Which solvable potential comes closest to the field of an exponential charge?

In the continuum in three dimensions, H = −½∇² + V(r) in atomic units, with V(r) = −1/r + (1/r + 3)e^(−6r). With n radial nodes, bound the levels (n = 0, ℓ = 3), (n = 2, ℓ = 1), (n = 0, ℓ = 6) and (n = 2, ℓ = 3) by pointwise comparison with solvable potentials. Errors, in brackets, are relative to the binding energy.

Bounds are rounded outwards (lower ones down, upper ones up). Errors and the gap come from the printed numbers; errors marked "under" are worst cases, rounded up.

Let U be V plus the centrifugal term. If U − W ≥ c everywhere, min–max puts each level above c plus W's level, and U − W ≤ c puts it below. Each c is proved in interval arithmetic, for rounded parameters. Only some of the forms tried are listed. On each side the last is the best, leaving aside any that barely improves on a simpler one. Errors are measured from the middle of the node count's interval.

For n = 0, ℓ = 3, U = −1/r + (1/r + 3)e^(−6r) + 6/r², and a validated node count gives −0.0312499997 < E < −0.0312499996.
- The Coulomb form, W = ½[s(s − 1)/r² − b/r], has the level ½[−b²/(2n + 2s)²]. With s = 4 and b = 2: W = 6/r² − 1/r and U − W ≥ 0, tightest at r = ∞. Adding ½[−(2/8)²] ≈ −0.031250000000 gives E ≥ −0.03125000000 (1.1×10⁻⁶%).
- From below, the search found no gain from moving s away from 4 in the Coulomb form.
- The oscillator form, W = ½[s(s − 1)/r² + b²r²], has the level ½[b(4n + 2s + 1)]. With s = 4 and b = 0.0111: W = 6/r² + 0.000061605r² and U − W ≤ −0.07464, tightest at r ≈ 20. Adding ½[0.0111·9] ≈ 0.04995 gives E ≤ −0.0246 (21%).
- Kratzer, with s = 4.03 and b = 2.03: W = 6.10545/r² − 1.015/r and U − W ≤ 0.0005335, tightest at r ≈ 14. Adding ½[−(2.03/8.06)²] ≈ −0.0317170 gives E ≤ −0.031183 (0.21%).
The gap is 0.21%. At the radii below, the best lower curve is within 10⁻¹² of U. This is how far the other lies from it:
r | 7.9 | 12 | 17 | 24 | 32
probability inside r | 2% | 15% | 48% | 85% | 98%
Kratzer, above | 0.000324 | 0.000016 | 0.000016 | 0.000092 | 0.000168

For n = 2, ℓ = 1, U = −1/r + (1/r + 3)e^(−6r) + 1/r², and a validated node count gives −0.0312088 < E < −0.0312087.
- Coulomb, with s = 2 and b = 2: W = 1/r² − 1/r and U − W ≥ 0, tightest at r = ∞. Adding ½[−(2/8)²] ≈ −0.0312500 gives E ≥ −0.031250 (0.13%).
- Oscillator, with s = 2 and b = 0.00372: W = 1/r² + 0.0000069192r² and U − W ≤ −0.03601, tightest at r ≈ 42. Adding ½[0.00372·13] ≈ 0.02418 gives E ≤ −0.0118 (62%).
- Kratzer, with s = 2.07 and b = 2.03: W = 1.10745/r² − 1.015/r and U − W ≤ 0.000524, tightest at r ≈ 14. Adding ½[−(2.03/8.14)²] ≈ −0.031097 gives E ≤ −0.03057 (2.0%).

For n = 0, ℓ = 6, U = −1/r + (1/r + 3)e^(−6r) + 21/r², and a validated node count gives −0.0102040817 < E < −0.0102040816.
- Coulomb, with s = 7 and b = 2: W = 21/r² − 1/r and U − W ≥ 0, tightest at r = ∞. Adding ½[−(2/14)²] ≈ −0.010204081633 gives E ≥ −0.01020408164 (under 6×10⁻⁷%).
- Oscillator, with s = 7 and b = 0.00242: W = 21/r² + 0.0000029282r² and U − W ≤ −0.02703, tightest at r ≈ 56. Adding ½[0.00242·15] ≈ 0.01815 gives E ≤ −0.0088 (14%).
- Kratzer, with s = 7.02 and b = 2.01: W = 21.1302/r² − 1.005/r and U − W ≤ 0.00004801, tightest at r ≈ 52. Adding ½[−(2.01/14.04)²] ≈ −0.01024774 gives E ≤ −0.0101997 (0.043%).

For n = 2, ℓ = 3, U = −1/r + (1/r + 3)e^(−6r) + 6/r², and a validated node count gives −0.0138888887 < E < −0.0138888886.
- Coulomb, with s = 4 and b = 2: W = 6/r² − 1/r and U − W ≥ 0, tightest at r = ∞. Adding ½[−(2/12)²] ≈ −0.013888888889 gives E ≥ −0.01388888889 (under 3×10⁻⁶%).
- Oscillator, with s = 4 and b = 0.0016: W = 6/r² + 0.00000128r² and U − W ≤ −0.02051, tightest at r ≈ 73. Adding ½[0.0016·17] ≈ 0.01360 gives E ≤ −0.0069 (50%).
- Kratzer, with s = 4.03 and b = 2.01: W = 6.10545/r² − 1.005/r and U − W ≤ 0.0000593, tightest at r ≈ 42. Adding ½[−(2.01/12.06)²] ≈ −0.0138889 gives E ≤ −0.013829 (0.43%).

By these comparisons, the step from (n = 0, ℓ = 3) up to (n = 2, ℓ = 1) is between −0.00007 and 0.00068, which leaves their order open.